Sharing the field among bonds: the XYZ model in a field on an infinite decorated chain of three sites per cell

Each site has a spin ½ with Pauli matrices X, Y, Z, and a string is a product of these. H is the sum of h over all shifts of the site numbers by multiples of 3. Enclose the ground-state energy per cell, e₀, for
  (a) h = −5X₁X₂ − 2Y₁Y₂ − Z₁Z₂ − 8X₁X₄ − 2Y₁Y₄ − 2X₂X₃ + Y₂Y₃ + 2Z₂Z₃ − 8X₂X₆ − 2Y₂Y₆ − 10Z₁ − 8Z₂ − 6Z₃
  (b) h = −5X₁X₂ − 2Y₁Y₂ − Z₁Z₂ − 5X₁X₄ − 2Y₁Y₄ − Z₁Z₄ − 2X₂X₃ + Y₂Y₃ + 2Z₂Z₃ − 2X₂X₆ + Y₂Y₆ + 2Z₂Z₆ − 6Z₁ − 6Z₂ − 4Z₃
  (c) h = −5X₁X₂ − 2Y₁Y₂ − Z₁Z₂ − 4X₁X₄ − Y₁Y₄ − 5X₂X₃ − 2Y₂Y₃ − Z₂Z₃ − 7X₂X₆ − Y₂Y₆ + Z₂Z₆ − 6Z₁ − 8Z₂ − 6Z₃
  (d) h = −16X₁X₂ − 6Y₁Y₂ + 2Z₁Z₂ − 9X₁X₄ − 4Y₁Y₄ − 16X₂X₃ − 6Y₂Y₃ + 2Z₂Z₃ − 9X₂X₆ − 4Y₂Y₆ − 24Z₁ − 30Z₂ − 18Z₃

(a) Giving each term its own lowest eigenvalue, e₀ ≥ −57. On one bond, ZZ = q = ±1 is conserved, so YY = −qXX and the second Z is q times the first. That leaves two anticommuting strings, so xXX + yYY + zZZ with fields −b and −b′ has the lowest level qz − √((x − qy)² + (b + qb′)²), listed below for q = 1 and then −1. Each site's field may be divided among its bonds so as to raise the total. Split h, up to shifts, into the left sides of
  −5X₁X₂ − 2Y₁Y₂ − Z₁Z₂ − 2Z₁ − 2Z₂ ≥ min(−1 − √(3² + 4²), 1 − √(7² + 0²)) = −6
  −8X₁X₄ − 2Y₁Y₄ − 4Z₁ − 4Z₄ ≥ min(−√(6² + 8²), −√(10² + 0²)) = −10
  −2X₂X₃ + Y₂Y₃ + 2Z₂Z₃ − 2Z₂ − 2Z₃ ≥ min(2 − √(3² + 4²), −2 − √(1² + 0²)) = −3
  −8X₂X₆ − 2Y₂Y₆ − 4Z₂ − 4Z₆ ≥ −10
So e₀ ≥ −29.

Both values of q tie on every bond, as these fields are tuned to make a product state exact. With ⟨Z⟩ = 1/2 and ⟨X⟩ = √3/2 on every site, ⟨h⟩ = −23·(3/4) + 1/4 − 24·(1/2) = −29. The bounds meet, so e₀ = −29.

(b) Term by term, e₀ ≥ −42. Split h, up to shifts, into the left sides of
  −5X₁X₂ − 2Y₁Y₂ − Z₁Z₂ − 2Z₁ − 2Z₂ ≥ −6
  −5X₁X₄ − 2Y₁Y₄ − Z₁Z₄ − 2Z₁ − 2Z₄ ≥ −6
  −2X₂X₃ + Y₂Y₃ + 2Z₂Z₃ − 2Z₂ − 2Z₃ ≥ −3
  −2X₂X₆ + Y₂Y₆ + 2Z₂Z₆ − 2Z₂ − 2Z₆ ≥ −3
So e₀ ≥ −18.

With ⟨Z⟩ = 1/2 and ⟨X⟩ = √3/2 on every site, ⟨h⟩ = −14·(3/4) + 2·(1/4) − 16·(1/2) = −18. The bounds meet, so e₀ = −18.

(c) Term by term, e₀ ≥ −50. Split h, up to shifts, into the left sides of
  −5X₁X₂ − 2Y₁Y₂ − Z₁Z₂ − 2Z₁ − 2Z₂ ≥ −6
  −4X₁X₄ − Y₁Y₄ − 2Z₁ − 2Z₄ ≥ min(−√(3² + 4²), −√(5² + 0²)) = −5
  −5X₂X₃ − 2Y₂Y₃ − Z₂Z₃ − 2Z₂ − 2Z₃ ≥ −6
  −7X₂X₆ − Y₂Y₆ + Z₂Z₆ − 4Z₂ − 4Z₆ ≥ min(1 − √(6² + 8²), −1 − √(8² + 0²)) = −9
So e₀ ≥ −26.

With ⟨Z⟩ = 1/2 and ⟨X⟩ = √3/2 on every site, ⟨h⟩ = −21·(3/4) − 1/4 − 20·(1/2) = −26. The bounds meet, so e₀ = −26.

(d) Term by term, e₀ ≥ −146. Split h, up to shifts, into the left sides of
  −16X₁X₂ − 6Y₁Y₂ + 2Z₁Z₂ − 12Z₁ − 12Z₂ ≥ min(2 − √(10² + 24²), −2 − √(22² + 0²)) = −24
  −9X₁X₄ − 4Y₁Y₄ − 6Z₁ − 6Z₄ ≥ min(−√(5² + 12²), −√(13² + 0²)) = −13
  −16X₂X₃ − 6Y₂Y₃ + 2Z₂Z₃ − 12Z₂ − 12Z₃ ≥ −24
  −9X₂X₆ − 4Y₂Y₆ − 6Z₂ − 6Z₆ ≥ −13
So e₀ ≥ −74.

With ⟨Z⟩ = 2/3 and ⟨X⟩ = √5/3 on every site, ⟨h⟩ = −50·(5/9) + 4·(4/9) − 72·(2/3) = −74. The bounds meet, so e₀ = −74.